Cutting planes from counting electrons and coupling spins: 7 electrons in 8 orbitals of the methylthiyl radical with its C–H3, C–H4 and C–H5 bonds stretched to 1.75 Å

The methylthiyl radical (CH₃S, SMILES C[S]), with its C–H3, C–H4 and C–H5 bonds stretched from 1.09 to 1.75 Å. We keep 7 electrons in 8 localized ROHF/cc-pVDZ orbitals of the doublet, and freeze the other 18. Filled in the mean field: 1 = s(S), 2 = σ(C–H4), 3 = σ(C–H5). Half filled: 4 = p(S). Empty: 5 = σ*(C–H4), 6 = σ*(C–H5), 7 = outer hybrid(S), 8 = outer sd(S). Outer orbitals lie beyond the valence shells.

H = Σ h_pq E_pq + ½ Σ (pq|rs)(E_pq E_rs − δ_qr E_ps), where E_pq = a_p†a_q + b_p†b_q, and a and b annihilate up and down electrons. Our bounds are for this finite model, defined by these rounded integrals, with h_pq = h_qp, (pq|rs) = (qp|rs) = (rs|pq) and all others zero. Repulsion integrals under 12 were replaced by their mean field. All energies are in millihartree.
h11 = −2545, h22 = −2255, h33 = −2210, h44 = −2112, h55 = −1922, h66 = −1915, h77 = −1314, h88 = −1353, h12 = 10, h13 = 12, h17 = −124, h18 = 136, h23 = −113, h24 = −76, h25 = −262, h26 = −44, h27 = −17, h28 = 13, h35 = −23, h36 = −263, h37 = −16, h45 = 26, h48 = −34, h56 = 1, h57 = −6, h58 = −6, h67 = −12, h68 = 2, h78 = −69
(11|11) = 555, (11|22) = 204, (11|33) = 195, (11|44) = 452, (11|55) = 203, (11|66) = 203, (11|77) = 460, (11|88) = 469, (22|22) = 504, (22|33) = 308, (22|44) = 235, (22|55) = 493, (22|66) = 320, (22|77) = 213, (22|88) = 215, (33|33) = 516, (33|44) = 212, (33|55) = 320, (33|66) = 499, (33|77) = 206, (33|88) = 198, (44|44) = 438, (44|55) = 233, (44|66) = 218, (44|77) = 413, (44|88) = 415, (55|55) = 522, (55|66) = 335, (55|77) = 213, (55|88) = 213, (66|66) = 520, (66|77) = 213, (66|88) = 204, (77|77) = 423, (77|88) = 407, (88|88) = 432
(14|14) = 91, (17|17) = 56, (18|18) = 63, (23|23) = 15, (24|24) = 20, (25|25) = 151, (26|26) = 17, (35|35) = 18, (36|36) = 157, (45|45) = 14, (47|47) = 55, (48|48) = 60, (56|56) = 18, (78|78) = 32
(11|17) = 75, (11|18) = −85, (11|24) = 46, (11|25) = 24, (11|36) = 30, (11|45) = −37, (11|56) = −13, (11|78) = 25, (22|23) = 17, (22|24) = −45, (22|25) = 20, (22|27) = 17, (22|28) = −13, (22|35) = 31, (22|36) = 84, (22|45) = 27, (22|48) = 15, (22|58) = 15, (22|78) = 17, (33|23) = 22, (33|25) = 83, (33|26) = 33, (33|35) = −16, (33|37) = 16, (33|78) = 17, (44|17) = 78, (44|18) = −23, (44|24) = 41, (44|25) = 22, (44|36) = 35, (44|45) = −29, (44|56) = −12, (44|78) = 50, (55|23) = 12, (55|24) = −45, (55|26) = −12, (55|27) = 17, (55|28) = −16, (55|35) = 25, (55|36) = 96, (55|45) = 32, (55|48) = 12, (55|58) = 16, (55|78) = 17, (66|23) = 18, (66|25) = 95, (66|26) = 26, (66|35) = −16, (66|37) = 17, (66|78) = 18, (77|17) = 61, (77|18) = −38, (77|24) = 40, (77|25) = 27, (77|36) = 32, (77|45) = −31, (77|56) = −12, (77|78) = 36, (88|17) = 61, (88|18) = −48, (88|24) = 40, (88|25) = 20, (88|36) = 30, (88|45) = −29, (88|78) = 33
(12|14) = 13, (14|15) = −13, (14|47) = 58, (14|48) = 55, (17|24) = 12, (17|78) = 17, (18|78) = 13, (23|25) = 23, (23|36) = 21, (24|25) = 19, (24|45) = −13, (25|36) = 44, (25|45) = −30, (25|56) = −16, (25|58) = −12, (26|56) = 12, (35|56) = 14, (36|56) = −16, (47|48) = 37

How far can a lower bound on the energy E of the lowest doublet be raised by linear inequalities that can be derived by hand, with no new matrix conditions? The variational 2-RDM (two-electron reduced density matrix) lower bound, or bootstrap, is a semidefinite program. Its unknowns are the one- and two-body moments (expectation values), and it minimizes ⟨H⟩ under conditions that the true state meets. The moments that it finds, the minimizer, need not be those of any state. They can be taken real, and averaged over spin rotations. For an open shell, averaging over rotations makes the program smaller but the bound weaker. We start with the sum rules ⟨N⟩ = 7, ⟨E_pq N⟩ = 7⟨E_pq⟩ and ⟨S²⟩ = ¾, and with ⟨O†O⟩ ≥ 0 for every O that removes two electrons (the P condition), adds two (Q) or moves one (G). At each step we try several further conditions, and keep the cheapest that gains at least nine tenths as much as the best.

For orbital 1, say, n1 = E11, m1 = 2 − n1, q1 = n1 − 1, S1 is its spin, and z1, s1 and d1 project on zero, single and double occupation. A configuration lists the number of electrons in each orbital. The upper bound comes from a trial state, here the lowest doublet eigenvector, at −10156.528. Its main configurations, with their weights rounded down, are 22210000 89.5%, 22010200 4.2%, 20212000 3.7%, 21211000 0.47%, 12210010 0.26%, 21202000 0.25%. Numbers are computed in floating point unless they are called proved. Proved bounds are rounded outwards. Unproved energies and gains can be off by 1 in their last digit, as we round them so that they add up. Working uses the printed numbers, an expectation value given without working uses the unrounded moments, and a 0 may be a small number rounded.

Step 1. P, Q and G give −10165.522, which leaves a gap of 8.994. We show a few of the moments, rounded, in units of 10⁻⁴. We mostly pick ones that differ a lot from the trial state's, or that a test below depends on.
moment | meaning | trial state | minimizer
d7 | outer hybrid(S) doubly occupied | 6 | 26
z1 | s(S) empty | 15 | 51
S1·S4 | spin correlation of s(S) and p(S) | −29 | −43
S2·S4 | spin correlation of σ(C–H4) and p(S) | −32 | −178
S3·S4 | spin correlation of σ(C–H5) and p(S) | 0 | 217
E52 | an electron from σ(C–H4) to σ*(C–H4) | −129 | −110
E52E63 | electrons from σ(C–H4) to σ*(C–H4) and from σ(C–H5) to σ*(C–H5) | −978 | −1374
Against the trial state, the minimizer changes the terms of H that move no electrons by +13.72. Among the others, it saves most on moving two electrons from σ(C–H4) and σ(C–H5) to σ*(C–H4) and σ*(C–H5) (−3.48), then an electron from σ(C–H4) to σ*(C–H4) (−2.68), then an electron from σ(C–H4) to p(S) (−2.65).

To find the numbered tests, we scan thousands of simple inequalities at the minimizer, and pick a few that it breaks, favouring short ones with a large estimated gain.

(1) Let T = S1 + S4 + S7, the spin of s(S), p(S) and outer hybrid(S), and X = s4 − s1 − s7. If just 4 is singly occupied, X = 1 and a spin is left over, so T² ≥ ¾. Otherwise X ≤ 0. So T² ≥ ¾X.
⟨T² − ¾X⟩ = ⟨(3/2) s1 + (3/2) s7 + 2 S1·S4 + 2 S1·S7 + 2 S4·S7⟩ = (3/2)(4) + (3/2)(10) + 2(−43) + 2(−1) + 2(−24) = −115, which is impossible. The trial state gives 58. Mixing in 115/173 ≈ 66% of the trial state would repair it, so alone it can close at most that much of the gap.

(2) An odd number of electrons in p(S) leaves a net spin. With Y = q4 and T = 2 S1 + S4, Y + 2Tz is odd, so its square is at least 1, and averaging over rotations gives 3Y² + 4T² ≥ 3.
⟨Y²⟩ = ⟨1 − s4⟩ = 10000 − 9853 = 147
⟨T²⟩ = ⟨3 s1 + ¾ s4 + 4 S1·S4⟩ = 3(4) + ¾(9853) + 4(−43) ≈ 7230
⟨3Y² + 4T² − 3⟩ = 3(147) + 4(7230) − 30000 = −639, which is impossible. The trial state gives 236. So alone it can close at most 639/875 ≈ 73% of the gap.

(3) While s(S) holds one electron, the other orbitals have spin 0 or 1, to make ½ in all. Then S1·S = ½(S² + S1² − (S − S1)²) is ¾ or −¼. So S1·S ≥ −¼ s1.
⟨S1·S⟩ = ⟨¾ s1 + S1·S2 + S1·S3 + S1·S4 + S1·S5 + S1·S6 + S1·S7 + S1·S8⟩ = ¾(4) + 2 + 0 + (−43) + 1 + (−2) + (−1) + 0 = −40
⟨¼ s1 + S1·S⟩ = ¼(4) + (−40) = −39, which is impossible. The trial state gives 42. So alone it can close at most 39/81 ≈ 48% of the gap.

A condition's cost is its number of Lagrange multipliers: one for an equation or inequality, and r(r + 1)/2 for each spin block with r rows, which makes 6304 for P, Q and G. Its gain is the rise in the bound when we add it and solve again.
condition | cost | gain
(1) alone | 1 | 0.844
(2) alone | 1 | 0.670
(3) alone | 1 | 0.244
(3) for every choice of orbitals | 8 | 0.368
(2) for every choice of orbitals | 56 | 0.989
(1) for every choice of orbitals | 168 | 1.020
We keep (2) for every choice of orbitals, and the gap falls to 8.005.

Step 2.
moment | meaning | trial state | minimizer
z3 | σ(C–H5) empty | 458 | 495
n7n8 | electrons in outer hybrid(S) times electrons in outer sd(S) | 0 | 36
S2·S4 | spin correlation of σ(C–H4) and p(S) | −32 | −91
S3·S4 | spin correlation of σ(C–H5) and p(S) | 0 | 195
E52E63 | electrons from σ(C–H4) to σ*(C–H4) and from σ(C–H5) to σ*(C–H5) | −978 | −1383

(4) The spin of p(S) can couple to σ(C–H5) only while that holds one electron, and S3·S4 is −¾ in a singlet and ¼ in a triplet. So S3·S4 ≤ ¼ s3.
⟨¼ s3 − S3·S4⟩ = ¼(79) − 195 ≈ −175, which is impossible. The trial state gives 10.6.

(5) An orbital that is empty or doubly occupied acts as a spin ½ (Anderson's pseudospin), which adding a pair flips. W = ¼[(n7 − 1)(n8 − 1) + (E78² + E87²)] is a product of the pseudospins of outer hybrid(S) and outer sd(S). It is ¼ or −¾ if neither is singly occupied, and otherwise 0. So W ≤ ¼(1 − s7).
⟨¼(1 − s7) − W⟩ = ⟨¼ n8 + ½ d7 − ¼ n7n8 − ½ E87²⟩ = ¼(58) + ½(15) − ¼(36) − ½(32) = −3, which is impossible. The trial state gives 7.2. So alone it can close at most 3/10.2 ≈ 29% of the gap.

(6) Let T = S3 + S6, the spin of σ(C–H5) and σ*(C–H5), and R = S − T. They must couple to spin ½, so T·S = ½(S² + T² − R²) is 0 if T² = 0, and otherwise has these ranges: T² = ¾, −¼ to ¾; T² = 2, −½ to 1. So T² − T·S ≥ 0.
⟨T·R⟩ = ⟨S1·S3 + S2·S3 + S3·S4 + S3·S5 + S3·S7 + S3·S8 + S1·S6 + S2·S6 + S4·S6 + S5·S6 + S6·S7 + S6·S8⟩ = −1 + 2 + 195 + (−8) + (−3) + 1 + 2 + (−6) + (−36) + 5 + 1 + (−2) = 150
With T·S = T² + T·R, ⟨T² − T·S⟩ = ⟨−T·R⟩ = −150, which is impossible. The trial state gives 17.

condition | cost | gain
(4) alone | 1 | 0.080
(5) alone | 1 | 0.056
(6) alone | 1 | 0.241
(1) alone | 1 | 0.025
(4), (5) and (6) | 3 | 0.310
(6) for every choice of orbitals | 28 | 0.256
(4) for every choice of orbitals | 56 | 0.194
(5) for every choice of orbitals | 56 | 0.056
(1) for every choice of orbitals | 168 | 0.056
The last addition has cut the gain of (1) from 0.844 to 0.025. We keep (4), (5) and (6), and the gap falls to 7.695.

Step 3.
moment | meaning | trial state | minimizer
m1n7 | holes in s(S) times electrons in outer hybrid(S) | 54 | 99
m1n8 | holes in s(S) times electrons in outer sd(S) | 61 | 105
m2m3 | holes in σ(C–H4) times holes in σ(C–H5) | 135 | 397
m3n5 | holes in σ(C–H5) times electrons in σ*(C–H4) | 152 | 414
E52E63 | electrons from σ(C–H4) to σ*(C–H4) and from σ(C–H5) to σ*(C–H5) | −978 | −1378

(7) An odd number of electrons in s(S), p(S), outer hybrid(S) and outer sd(S) leaves a net spin. With Y = m1 − q4 − n7 − n8 and T = S1 + S4 + S7 + S8, Y + 2Tz is odd, so 3Y² + 4T² ≥ 3.
⟨Y²⟩ = ⟨1 + m1 + n7 + n8 + 2 z1 − s4 + 2 d7 + 2 d8 − 2 m1q4 − 2 m1n7 − 2 m1n8 + 2 q4n7 + 2 q4n8 + 2 n7n8⟩ = 10000 + 111 + 55 + 59 + 2(36) − 9887 + 2(15) + 2(19) − 2(14) − 2(99) − 2(105) + 2(0) + 2(−13) + 2(32) = 80
⟨T²⟩ = ⟨¾ s1 + ¾ s4 + ¾ s7 + ¾ s8 + 2 S1·S4 + 2 S1·S7 + 2 S1·S8 + 2 S4·S7 + 2 S4·S8 + 2 S7·S8⟩ = ¾(40) + ¾(9887) + ¾(25) + ¾(20) + 2(−30) + 2(−1) + 2(2) + 2(−19) + 2(−15) + 2(−5) = 7343
⟨3Y² + 4T² − 3⟩ = 3(80) + 4(7343) − 30000 = −388, which is impossible. The trial state gives 3.1.

A triangle inequality says that the probabilities of an occupation pattern on three spin orbitals and of its opposite have a nonnegative sum.
condition | cost | gain
(7) alone | 1 | 0.678
(1) alone | 1 | 0.006
(1) for every choice of orbitals | 168 | 0.024
all triangle inequalities | 1120 | 0.080
We keep (7) alone, and the gap falls to 7.017.

One more scan finds no promising inequality that differs much from the earlier tests, so we stop.

Erdahl's T1 condition is ⟨O†O + OO†⟩ ≥ 0 for any sum O of products of three annihilators. The three-body terms cancel. T2 is like T1, but for products of a creator followed by two annihilators. T2′ extends T2 by letting each of its two squares add its own single annihilators, on any of the same orbitals, to O.
These three additions cost 60, and close 22% of the gap. Leaving out each addition in turn would lose 0.130, 0.196 and 0.678. For comparison, P, Q and G would leave 2.335 with all of T1 at a cost of 15792, or 0.195 with all of T2′ at a cost of 164856. On top of all of T2′, our inequalities would add next to nothing.

For the member of the multiplet with Sz = S, which S₊ annihilates, instead of the average over rotations, P, Q and G alone would cost 18200 and leave an energy gap of 3.851.

For the conditions that we kept, the Lagrange multipliers write H as a constant plus terms with nonnegative expectation values (a sum-of-squares certificate, too long to print). Rounding them and the trial state, checking in exact arithmetic and rounding the result outwards proves −10163.545 ≤ E ≤ −10156.527.
Evaluating the certificate in the trial state shows where the remaining gap is, rounded so as to add up: 0.971 in P, 0.894 in Q, 4.964 in G, 0.141 in (2) for every choice of orbitals, 0.036 in (4), (5) and (6) and 0.011 in (7).